A particle in a polyomino of 15 squares

· A B · ·
· C D E F
G H I J K
L M N O ·

A to O are unit squares. Bound the lowest eigenvalue λ of the continuum −∇² in the lettered region, with ψ = 0 on its walls. Which shared edges matter most to the lower bound?

Bounds are rounded outwards (lower ones down, upper ones up). Gaps, losses and percentages come from the printed bounds.

Enlarging the region lowers λ, so the enclosing 5×4 box gives λ ≥ π²(1/25 + 1/16) ≥ 1.011. Rounding it into a disc of the same area 15 also lowers it (Faber–Krahn), so λ ≥ 2.4048²π/15 ≥ 1.211. Along a wall-to-wall chord of length ℓ, the kinetic energy is at least π²/ℓ² per unit probability. Summed over the axis-parallel chords through a point, 1/ℓ² is 1/25 + 1/16 = 41/400 in H and I; 1/16 + 1/16 = 1/8 in C, D, M and N; 1/25 + 1/9 = 34/225 in J; 1/16 + 1/9 = 25/144 in E and O; 1/25 + 1/4 = 29/100 in G and K; 1/16 + 1/4 = 5/16 in A, B, F and L. So λ ≥ 41π²/400 ≥ 1.011.

The inscribed 3×3 rectangle CDEHIJMNO gives λ ≤ 2π²/9 ≤ 2.194. A better trial state mixes the normalized ground states of four rectangles, each extended by zero: u₁ on CDEHIJMNO (3×3, level 2.194), u₂ on ABCDHIMN (2×4, level 3.085), u₃ on CDEFHIJK (4×2, level 3.085) and u₄ on GHIJLMNO (4×2, level 3.085). Where they overlap, (∫uᵢuⱼ, ∫∇uᵢ·∇uⱼ) is (0.722, 1.24) for u₁u₂, u₁u₃ and u₁u₄; (0.509, 0.629) for u₂u₃ and u₂u₄; (0.240, −0.533) for u₃u₄. These are rounded to the safe side, and ψ = 7u₁ + 6u₂ + 10u₃ + 10u₄ has ∫ψ² ≥ 717.968 and ∫|∇ψ|² ≤ 1331.286, so λ ≤ 1.855.

Hersch's method gives each shared edge its own number p, and adds p∫ψ² over that edge to the energy on one side and −p∫ψ² on the other, which changes nothing in total. Each square then separates into intervals with these Robin coefficients at their ends (∞ at walls), and λ is at least the lowest square's level. The table gives each interval's two coefficients and its ground state, with rounded constants and coordinates measured within the square, and adds up the exact levels, each rounded down.

square | x ends: ground state | y ends: ground state | level ≥
A | (∞, −0.53): sin(1.13x) | (−0.92, ∞): sin(0.486(1−y)) | 1.284 + 0.236 = 1.520
B | (0.53, ∞): sin(1.85(1−x)) | (−1.56, ∞): sinh(1.37(1−y)) | 3.421 − 1.881 = 1.540
C | (∞, −0.37): sin(1.29x) | (−0.56, 0.92): sinh(0.372(1−y) + 0.43) | 1.668 − 0.139 = 1.529
D | (0.37, 0.67): cos(0.969x − 0.36) | (−0.28, 1.56): sin(0.764(1−y) + 0.46) | 0.939 + 0.583 = 1.522
E | (−0.67, 0.97): sinh(0.565(1−x) + 0.67) | (−0.29, ∞): sin(1.36(1−y)) | −0.319 + 1.851 = 1.532
F | (−0.97, ∞): sin(0.299(1−x)) | (−0.46, ∞): sin(1.21(1−y)) | 0.089 + 1.455 = 1.544
G | (∞, −1.57): sinh(1.38x) | (0.55, ∞): sin(1.86(1−y)) | −1.918 + 3.454 = 1.536
H | (1.57, −0.34): sin(0.699x + 0.42) | (0.57, 0.56): cos(1.02y − 0.51) | 0.488 + 1.031 = 1.519
I | (0.34, 0.37): cos(0.818x − 0.39) | (0.67, 0.28): cos(0.923y − 0.63) | 0.669 + 0.851 = 1.520
J | (−0.37, 1.53): sin(0.652(1−x) + 0.40) | (1.04, 0.29): cos(1.05y − 0.78) | 0.424 + 1.102 = 1.526
K | (−1.53, ∞): sinh(1.33(1−x)) | (∞, 0.46): sin(1.82y) | −1.769 + 3.307 = 1.538
L | (∞, −0.9): sin(0.542x) | (∞, −0.55): sin(1.11y) | 0.294 + 1.234 = 1.528
M | (0.9, −0.25): sin(0.590x + 0.58) | (∞, −0.57): sin(1.09y) | 0.347 + 1.184 = 1.531
N | (0.25, 0.38): cos(0.771x − 0.31) | (∞, −0.67): sin(0.963y) | 0.594 + 0.927 = 1.521
O | (−0.38, ∞): sin(1.28(1−x)) | (∞, −1.04): sinh(0.348y) | 1.645 − 0.121 = 1.524

Hence λ ≥ 1.519, set by H. Subdividing tightens this. Each row below uses the optimal p on its grid for the lower bound, and Rayleigh–Ritz with piecewise biquadratic functions for the upper one. Graded parts grow as 1:3:5:… from both ends.

parts per side | numbers p | functions | lower | upper | gap/upper | time
1 | 21 | 43 | 1.525 | 1.633 | 6.6% | 8 ms
2 equal | 102 | 205 | 1.564 | 1.621 | 3.5% | 20 ms
4 equal | 444 | 889 | 1.590 | 1.617 | 1.7% | 50 ms
8 equal | 1848 | 3697 | 1.602 | 1.615 | 0.80% | 0.2 s
8 graded | 1848 | 3697 | 1.6073 | 1.6135 | 0.38% | 0.2 s
16 graded | 7536 | 15073 | 1.6115 | 1.6133 | 0.11% | 0.9 s

The certificate's 1.519 closes 77% of the gap between Faber–Krahn's 1.211 and the upper bound 1.6133.

The undivided squares give 1.525 with optimal p. Here one edge at a time is held at p = 0, a plain Neumann cut, and the others are re-optimized.

edge | size of its best p | λ ≥ | loss
B–D | 1.56 | 1.368 | 0.157
G–H | 1.57 | 1.388 | 0.137
J–K | 1.53 | 1.400 | 0.125
I–N | 0.67 | 1.416 | 0.109
J–O | 1.04 | 1.422 | 0.103
D–E | 0.67 | 1.453 | 0.072
C–H | 0.56 | 1.473 | 0.052
I–J | 0.38 | 1.476 | 0.049
H–M | 0.57 | 1.476 | 0.049
H–I | 0.34 | 1.483 | 0.042
D–I | 0.28 | 1.492 | 0.033
C–D | 0.37 | 1.495 | 0.030
A–C | 0.92 | 1.499 | 0.026
E–F | 0.97 | 1.500 | 0.025

No other edge costs more than the last row.